SU(3) electrons at fillings 2/5, 3/5 and 5/2 of the lowest Landau level, in a square quantum well

Electrons with three degenerate flavours on the infinite plane are confined to the lowest Landau level, with ν particles per flux quantum. Lengths are in magnetic lengths ℓ, and energies in e²/ℓ. The heights z and z′ are averaged over the lowest subband of a well of width 4, with density ∝ sin²(πz/4). The pair potential is v(r) = ⟨1/√(r² + (z − z′)²)⟩, with transform v̂(k) = (2π/k)⟨exp(−k|z − z′|)⟩. We bound ε, the least interaction energy per particle less the uniform mean field, over all flavour states, in this projected model.

Bounds are rounded outwards: lower ones and their terms down, and upper ones (the trial states' energies) up. Gaps and percentages come from the printed numbers.

The guiding centres Rⱼ have a structure factor s = ⟨|Σⱼ exp(ik·Rⱼ)|²⟩/N ≥ 0, averaged over angles and without the mean density's peak. Write x = k² and [f] = ∫s f exp(−x/2) dx. A particle has on average aₘ = 2ν − 2(−1)ᵐ + [Lₘ] ≥ 0 partners of relative angular momentum m, with Laguerre's Lₘ(x). Swapping a pair's flavours gives −(−1)ᵐ, so the SU(3) generators' structure factor, also nonnegative, has moments [Lₘ]′ = 16/3 − (4/3)aₘ for even m and −16/3 + (2/3)aₘ for odd m. Pairs of holes can't be negative in number either, so aₘ ≥ 16 − 24/ν for odd m and 8 − 12/ν for even m. With U = v̂/(4π), ε = ε₀ + [U]/2, where ε₀ = −½∫U exp(−x/2) dx = −0.392745, rounded down. Since s ≥ 0, any W ≤ U has [W] ≤ [U], and any Y ≥ 0 has [Y] ≥ 0. A certificate is a W whose moment the constraints bound from below. Interval arithmetic proves each inequality for all x > 0.

ν = 2/5.
W = 0.153L₀ + 0.025L₁ = 0.178 − 0.025x ≤ U

x | 0.5 | 1 | 2 | 3.3 | 7 | 10 | 15
U | 0.4271 | 0.2550 | 0.1463 | 0.0955 | 0.0487 | 0.0349 | 0.0238
W | 0.1655 | 0.1530 | 0.1280 | 0.0955 | 0.0030 | −0.0720 | −0.1970

So [W] = 0.256 − 0.356ν + 0.153a₀ + 0.025a₁, and ε ≥ −0.39275 + 0.05680 = −0.33595.

ν = 3/5.
W = 0.114L₀ + 0.012L₁ = 0.126 − 0.012x ≤ U

x | 0.5 | 1 | 2 | 5 | 7 | 10 | 15
U | 0.4271 | 0.2550 | 0.1463 | 0.0661 | 0.0487 | 0.0349 | 0.0238
W | 0.1200 | 0.1140 | 0.1020 | 0.0660 | 0.0420 | 0.0060 | −0.0540

So [W] = 0.204 − 0.252ν + 0.114a₀ + 0.012a₁, and ε ≥ −0.39275 + 0.02640 = −0.36635.

ν = 5/2.
W = 0.1337L₀ + 0.0177L₁ = 0.1514 − 0.0177x ≤ U

x | 0.5 | 1 | 2 | 4 | 7 | 10 | 15
U | 0.4271 | 0.2550 | 0.1463 | 0.0807 | 0.0487 | 0.0349 | 0.0238
W | 0.1426 | 0.1337 | 0.1160 | 0.0806 | 0.0275 | −0.0256 | −0.1141

So [W] = 0.01612 + 0.1337(a₀ − 16/5) + 0.0177(a₁ − 32/5), and ε ≥ −0.39275 + 0.00806 = −0.38469.

Upper bounds come from Hartree–Fock states with full flavours and one partly filled. Uniform occupation f of a flavour gives its particles fε₀.

State | ν = 2/5 | ν = 3/5 | ν = 5/2
uniform occupation | −0.1570 | −0.2356 | −0.3534
stripes | −0.2817 (period 4.3) | −0.3187 (period 4.3) | −0.3745 (period 4.2)
triangular Wigner crystal | −0.2980 | −0.3296 (of holes) | −0.3762
triangular crystal of 2-particle bubbles | −0.2835 | −0.3199 (of holes) | −0.3752

Optimized lower bounds follow, first from the pair constraints up to a given m, and last with one group of them left out.

Constraints | ν = 2/5 | ν = 3/5 | ν = 5/2 | Time
s ≥ 0 alone | −0.3928 | −0.3928 | −0.3928 | –
m ≤ 1 | −0.3360 | −0.3663 | −0.3847 | 0.07 s
m ≤ 3 | −0.3333 | −0.3663 | −0.3847 | 0.05 s
m ≤ 5 | −0.3333 | −0.3662 | −0.3847 | 0.07 s
m ≤ 7 | −0.3333 | −0.3659 | −0.3847 | 0.09 s
m ≤ 11 | −0.3332 | −0.3659 | −0.3846 | 0.1 s
m ≤ 15 | −0.3332 | −0.3659 | −0.3846 | 0.2 s
m ≤ 19 | −0.3331 | −0.3659 | −0.3846 | 0.3 s
m ≤ 19 without aₘ ≥ 0 | −0.3928 | −0.3928 | −0.3846 | –
m ≤ 19 without the flavour channel | −0.3332 | −0.3659 | −0.3846 | –
m ≤ 19 without hole pairs | – | – | −0.3928 | –

With gaps relative to the best trial energy:
At ν = 2/5, −0.3331 ≤ ε ≤ −0.2980 (12%); at maximal polarization, the pair constraints of the one partly filled flavour give ε ≥ −0.3315.
At ν = 3/5, −0.3659 ≤ ε ≤ −0.3296 (11%); at maximal polarization, the pair constraints of the one partly filled flavour give ε ≥ −0.3519.
At ν = 5/2, −0.3846 ≤ ε ≤ −0.3762 (2.2%); at maximal polarization, the pair constraints of the one partly filled flavour give ε ≥ −0.3842.

The first amplitudes at the relaxations' optima are uncertified, and 0 means under 0.0005.

m | 0 | 1 | 2 | 3 | 4 | 5 | 6 | 7
pseudopotential Vₘ | 0.619 | 0.397 | 0.312 | 0.265 | 0.235 | 0.213 | 0.196 | 0.182
ν = 2/5: aₘ with pair constraints | 0 | 0 | 0 | 0.19 | 5.44 | 0.31 | 0 | 0
in the best trial state | 0 | 0.58 | 0 | 2.01 | 0 | 2.12 | 0 | 1.28
ν = 3/5: aₘ with pair constraints | 0 | 0 | 2.41 | 3.68 | 0 | 0 | 0 | 0
in the best trial state | 0 | 1.72 | 0 | 2.67 | 0 | 2.74 | 0 | 2.19
ν = 5/2: aₘ with pair constraints | 3.20 | 6.40 | 3.24 | 7.34 | 3.41 | 6.40 | 3.20 | 6.40